Quantum free energy of scalar vibrations on the close-packed triangular bilayer at T = 1/10

The infinite close-packed triangular bilayer has sites A and B in each cell (r₁,r₂). The bonds are A–A(1,0), A–A(0,1), A–A(1,−1), A–B, A–B(−1,0), A–B(0,−1), B–B(1,0), B–B(0,1), B–B(1,−1) and their translates, where a bare letter means cell 0. Each site has one displacement u, with mass 4 on A and 1 on B. Bonds have energy ½κ(u − u′)², with κ = 1 on every bond. With ħ and Boltzmann's constant 1, bound W, the excess of the quantum over the classical free energy per mode.

Bounds are rounded outwards (lower ones down, upper ones up), and the gaps between them come from the printed numbers.

W is the mean of g = T ln(sinh y/y), y = 5√x, over the eigenvalues x = ω² of D, the matrix of force constants with each row divided by the mass of its site. As a sum of T ln(1 + x/ν²) over Matsubara frequencies ν, g(x) has derivatives of alternating sign. The absolute entries of D map the site weights (1, 6) to (33/4, 93), at most 31/2 times as much, so x ≤ 31/2.

Site A has six springs to mass 4 and three springs to mass 1, so Dᵢᵢ = 9/4 and (D²)ᵢᵢ = (9/4)² + 6×1/16 + 3×1/4 = 99/16.
Site B has three springs to mass 4 and six springs to mass 1, so Dᵢᵢ = 9 and (D²)ᵢᵢ = 9² + 3×1/4 + 6×1 = 351/4.

For k = 0, 1, …, the moments mₖ = ⟨xᵏ⟩ begin 1, 45/8, 1503/32, 58395/128, 2403615/512, 101614875/2048. The means of (31/2 − x)xᵏ begin 79/8, 1287/32, 34791/128, 1216875/512, 47409255/2048.

A Gauss, Radau or Lobatto rule replaces the spectrum by a few weighted nodes with the same moments up to order K, fixing none, one or both ends of x's range as nodes. The others are the roots of a polynomial that is orthogonal under the weight which vanishes at those ends. The rule integrates a Hermite interpolant of g, whose remainder has one sign, so rules with a node at 0 give lower bounds and the others upper bounds.
K = 1: Lobatto gives (79/124) g(0) + (45/124) g(31/2), so W ≥ 0.581.
   Gauss gives g(45/8), so W ≤ 0.870.
K = 2: Radau gives (109/334) g(0) + (225/334) g(167/20), so W ≥ 0.746.
   Radau gives 0.86417 g(1287/316) + (981/7222) g(31/2) ≈ 0.6123 + 0.2175, so W ≤ 0.830.
K = 3: Lobatto gives 0.25315 g(0) + 0.68077 g(6.758) + 0.066083 g(31/2) ≈ 0 + 0.6631 + 0.1058, so W ≥ 0.768.
   Gauss, from the roots of 2616x² − 32770x + 61461, gives 0.5805 g(2.297) + 0.4195 g(10.23) ≈ 0.282 + 0.526, so W ≤ 0.808.
K = 4: Radau, from the roots of 81948x² − 1133055x + 2814685, gives 0.1031 g(0) + 0.5269 g(3.246) + 0.3700 g(10.58) ≈ 0 + 0.322 + 0.473, so W ≥ 0.795.
   Radau, from the roots of 1456160x² − 17119036x + 29642037, gives 0.5454 g(2.110) + 0.43930 g(9.6459) + 0.01526 g(31/2) ≈ 0.2502 + 0.5312 + 0.0244, so W ≤ 0.806.

Gaps are relative to the last row's midpoint, W ≈ 0.802, and some odd K are skipped.
K | W ≥ | W ≤ | gap/W
5 | 0.7980 | 0.8040 | 0.75%
6 | 0.8008 | 0.8036 | 0.35%
7 | 0.8012 | 0.8029 | 0.21%
8 | 0.80180 | 0.80272 | 0.11%
10 | 0.80217 | 0.80249 | 0.040%
12 | 0.80229 | 0.80242 | 0.016%
14 | 0.802327 | 0.802378 | 0.0064%
16 | 0.802344 | 0.802365 | 0.0026%
18 | 0.8023503 | 0.8023591 | 0.0011%
20 | 0.8023526 | 0.8023565 | 0.00049%
These rules and 20 exact moments took 0.2 s. The Wigner–Kirkwood series begins with about 2.344 − 16.31 + 251.4 − 4851 ≈ −4614, with growing terms. At K = 8, knowing only x ≤ 31 gives W ≤ 0.80280, and having no ceiling W ≤ 0.80287, which multiply the gap by 1.1 and 1.2.

The derivatives of √x and ln x alternate too, so the K = 20 rules put the zero-point energy per mode at 1.10171 ≤ ⟨ω⟩/2 ≤ 1.10217. For the classical free energy T⟨ln(ω/T)⟩ they give only the upper bound 0.2998, since the lower rule has a node at ω = 0.